Relaxation rate of a birth–death process with stimulated and spontaneous emission

A count n = 0, 1, 2, … rises by one at rate b(n) = 0.1n(n − 1) + (n + 1) (pairwise autocatalysis + stimulated and spontaneous emission) and falls by one at rate d(n) = 0.25n + 0.25n(n − 1) (decay + pairwise competition). Bound the generator's gap Δ, with no cut-off on n.

Bounds are rounded outwards (lower ones down, upper ones up), and the constant B in Hardy's inequality is rounded up. Percentages come from the printed bounds.

For any observable f, the differences f(n+1) − f(n) decay under a tridiagonal matrix whose row n is −d(n), a(n) = b(n) + d(n+1), −b(n+1). Constants drop out, so its lowest level is Δ. A positive trial vector with successive ratios v(n) gives Chen's Barta-type bound Δ ≥ inf κ(n), κ = a(n) − d(n)/v(n−1) − b(n+1)v(n).
With v = 1, κ = 0.3n − 0.75, and runs −0.75, −0.45, −0.15, 0.15, 0.45, 0.75, …. Its least value is at n = 0, and gives no bound.

From π(n+1)/π(n) = b(n)/d(n+1), the equilibrium π runs 0.011, 0.043, 0.086, 0.122, 0.140, 0.139, 0.123, 0.101, 0.077, 0.055, 0.038, 0.025, 0.016, 0.010, 0.0060, 0.0036, 0.0021, …, with median 5. Hardy's inequality gives Δ ≥ 1/(4B), where B is the largest product of a tail's probability and the resistance Σ1/(πb) between it and the median. From the unrounded π, the largest on each side are 0.0107 × 112 for n ≤ 0 and 0.236 × 2.52 for n ≥ 8. So Δ ≥ 1/(4 × 1.2) ≥ 0.208.

To force κ ≥ x, take p(n) = b(n+1)v(n) from the pivots p(n) = a(n) − x − b(n)d(n)/p(n−1):
n | b | d | a | p at x = 0.66, rounded down | at 0.67, up
0 | 1 | 0 | 1.25 | 0.59 | 0.58
1 | 2 | 0.25 | 3 | 1.492 | 1.468
2 | 3.2 | 1 | 5.45 | 2.645 | 2.601
3 | 4.6 | 2.25 | 8.6 | 4.026 | 3.951
4 | 6.2 | 4 | 12.45 | 5.63 | 5.504
5 | 8 | 6.25 | 17 | 7.459 | 7.246
6 | 10 | 9 | 22.25 | 9.524 | 9.16
7 | 12.2 | 12.25 | 28.2 | 11.84 | 11.22
8 | 14.6 | 16 | 34.85 | 14.46 | 13.37
9 | 17.2 | 20.25 | 42.2 | 17.45 | 15.48
10 | 20 | 25 | 50.25 | 20.93 | 17.29
11 | 23 | 30.25 | 59 | 25.09 | 18.09
12 | 26.2 | 36 | 68.45 | 30.19 | 15.65
13 | 29.6 | 42.25 | 78.6 | – | −1.98
As p(12) ≥ b(13), continue with v = 1. Then κ(13 + j) − 0.66 ≥ 0.3j + 2.49 ≥ 0, so Δ ≥ 0.66. The pivot −1.98 shows that a finite block has a level at or below 0.67, so Δ ≤ 0.67.

The same two tests, with x optimized:
pivots kept | tail v | Δ ≥ | Δ ≤ | width over the best upper bound | seconds
4 | 1 | none | 0.832 | – | 0.02
7 | 1 | 0.468 | 0.734 | 40% | 0.02
11 | 1 | 0.650 | 0.682 | 4.8% | 0.02
14 | 1 | 0.6632 | 0.6695 | 0.95% | 0.02
18 | 1 | 0.66520 | 0.66582 | 0.093% | 0.02
21 | 1 | 0.665332 | 0.665427 | 0.014% | 0.02
25 | 1 | 0.665349 | 0.665357 | 0.0012% | 0.03

So 0.665349 ≤ Δ ≤ 0.665357, a width of 0.0012% of the upper bound. Hardy reaches 31% of that bound. The test function n has ⟨b⟩/Var n ≈ 10.06/8.942, about 1.69 times that bound (uncertified).